The order of the low levels of BLiH⁷⁺ (line, R = 0.5 bohr)

Two electrons move in the continuum around fixed nuclei: B, H and Li lie on a line in that order, with spacing R, where R = 0.5. In atomic units Ĥ = h₁ + h₂ + 1/r₁₂, with h = −∇²/2 − 5/r_B − 1/r_H − 3/r_Li. Energies omit the nuclear repulsion, 3/0.5 + 5/0.5 + 15/1 = 31. The point group is C∞v, of whose rotations about the z axis only multiples of 45° are used to sort the states. Levels are numbered 1¹Σ⁺, 2¹Σ⁺, … in each sector. How much of their order can be proved?

Bounds are rounded outwards (lower ones down, upper ones up). Gaps come from the printed numbers.

The states of h below −2.06 are counted by the eigenvalues above 1 of its Birman–Schwinger kernel. Expanding that in 1950 Sturmians, with a bound on the rest, shows that eigenvalue number 30 is at most 0.968, so there are only 29: 9×σ + 6×π + 3×δ + φ. Gaussian orbitals |i⟩ approximate those, and 4×σ + 2×π more allow for correlation. Bounds on their residuals prove h ≥ Σ eᵢ|i⟩⟨i| − 2.06(1 − P), where P projects on all 37. These are the main ones used below, with their radius about the centre of charge, their mean inverse distance from each kind of centre (which shows where they sit) and their e:

orbital | √⟨r²⟩ | ⟨1/r_B⟩ | ⟨1/r_H⟩ | ⟨1/r_Li⟩ | e
1σ | 0.486 | 4.89 | 2.17 | 1.09 | −17.651
2σ | 0.675 | 1.46 | 2.22 | 3.08 | −11.457
1π | 0.872 | 1.44 | 1.42 | 1.08 | −7.143
3σ | 1.05 | 1.44 | 1.57 | 1.26 | −6.222
4σ | 1.1 | 1.46 | 1.17 | 1.23 | −5.864
2π | 1.3 | 0.98 | 0.99 | 1.04 | −4.603
5σ | 1.5 | 0.82 | 0.93 | 1.03 | −4.583

Without repulsion a configuration has its bare energy, the sum of its e. A state with an electron outside P is only known to lie above −17.651 − 2.06 = −19.711, a ceiling on every bound from these orbitals. Bazley's projection restores part of the repulsion: by Cauchy–Schwarz, 1/r₁₂ is at least the operator that is (Q r₁₂ Q)⁻¹ on a set Q of configurations and 0 elsewhere, so that replacement lowers every level. Here Q holds all 1369 products, and the true Ĥ in the same space gives upper bounds (27 s). Each gap is relative to the level's distance below the one-electron ion at −17.646.

level | leading configuration (uncertified) | its bare energy | lower | upper | gap
1¹Σ⁺ | (1σ)² 98% | −17.651 − 17.651 = −35.302 | −32.653 | −32.391 | 1.8%
1³Σ⁺ | 1σ 2σ over 99% | −17.651 − 11.457 = −29.108 | −27.964 | −27.937 | 0.26%
2¹Σ⁺ | 1σ 2σ 97% | −17.651 − 11.457 = −29.108 | −27.703 | −27.613 | 0.90%
1³Π | 1σ 1π 98% | −17.651 − 7.143 = −24.794 | −23.587 | −23.552 | 0.59%
1¹Π | 1σ 1π 97% | −17.651 − 7.143 = −24.794 | −23.460 | −23.381 | 1.4%
2³Σ⁺ | 1σ 3σ 91% | −17.651 − 6.222 = −23.873 | −22.727 | −22.689 | 0.75%
3¹Σ⁺ | 1σ 3σ 80% | −17.651 − 6.222 = −23.873 | −22.585 | −22.497 | 1.8%
3³Σ⁺ | 1σ 4σ 92% | −17.651 − 5.864 = −23.515 | −22.475 | −22.437 | 0.79%
4¹Σ⁺ | 1σ 4σ 80% | −17.651 − 5.864 = −23.515 | −22.317 | −22.199 | 2.6%
4³Σ⁺ | 1σ 5σ 98% | −17.651 − 4.583 = −22.234 | −21.506 | −21.483 | 0.60%
5¹Σ⁺ | 1σ 5σ 94% | −17.651 − 4.583 = −22.234 | −21.482 | −21.439 | 1.1%
2³Π | 1σ 2π 97% | −17.651 − 4.603 = −22.254 | −21.383 | −21.341 | 1.1%
2¹Π | 1σ 2π 95% | −17.651 − 4.603 = −22.254 | −21.350 | −21.287 | 1.7%

The same calculation puts every other level at −21.111 or above, so exactly 5·1 + 2·2 + 4·3 + 2·6 = 33 states lie lower, counting each level's spin and spatial degeneracy. The proved order is 1¹Σ⁺ < 1³Σ⁺ < 2¹Σ⁺ < 1³Π < 1¹Π < 2³Σ⁺ < 3¹Σ⁺ < 3³Σ⁺ < 4¹Σ⁺ < 4³Σ⁺ < 5¹Σ⁺ < {2³Π, 2¹Π}, with overlapping enclosures in braces.

Separate Temple–Lehmann bounds with correlated Gaussians narrow 1¹Σ⁺ to [−32.4038536, −32.4038173], 1³Σ⁺ to [−27.9393058, −27.9392078] and 1³Π to [−23.556774, −23.555844].

Where one configuration makes up at least half of both a triplet and a singlet of the same symmetry, the best of these enclosures test Hund's rule. The means are those of the pure configuration in each spin:

configuration | levels | ⟨r₁₂⟩ | ⟨1/r₁₂⟩ | singlet − triplet | lower level
1σ 2σ | 1³Σ⁺, 2¹Σ⁺ | 0.961, 0.880 | 1.18, 1.52 | [0.2362078, 0.3263058] | triplet
1σ 1π | 1³Π, 1¹Π | 0.924, 0.857 | 1.28, 1.52 | [0.095844, 0.175774] | triplet
1σ 3σ | 2³Σ⁺, 3¹Σ⁺ | 1.01, 0.956 | 1.24, 1.52 | [0.104, 0.230] | triplet
1σ 4σ | 3³Σ⁺, 4¹Σ⁺ | 1.09, 1.07 | 1.08, 1.33 | [0.120, 0.276] | triplet
1σ 5σ | 4³Σ⁺, 5¹Σ⁺ | 1.57, 1.57 | 0.757, 0.807 | [0.001, 0.067] | triplet
1σ 2π | 2³Π, 2¹Π | 1.29, 1.28 | 0.931, 0.996 | [−0.009, 0.096] | undecided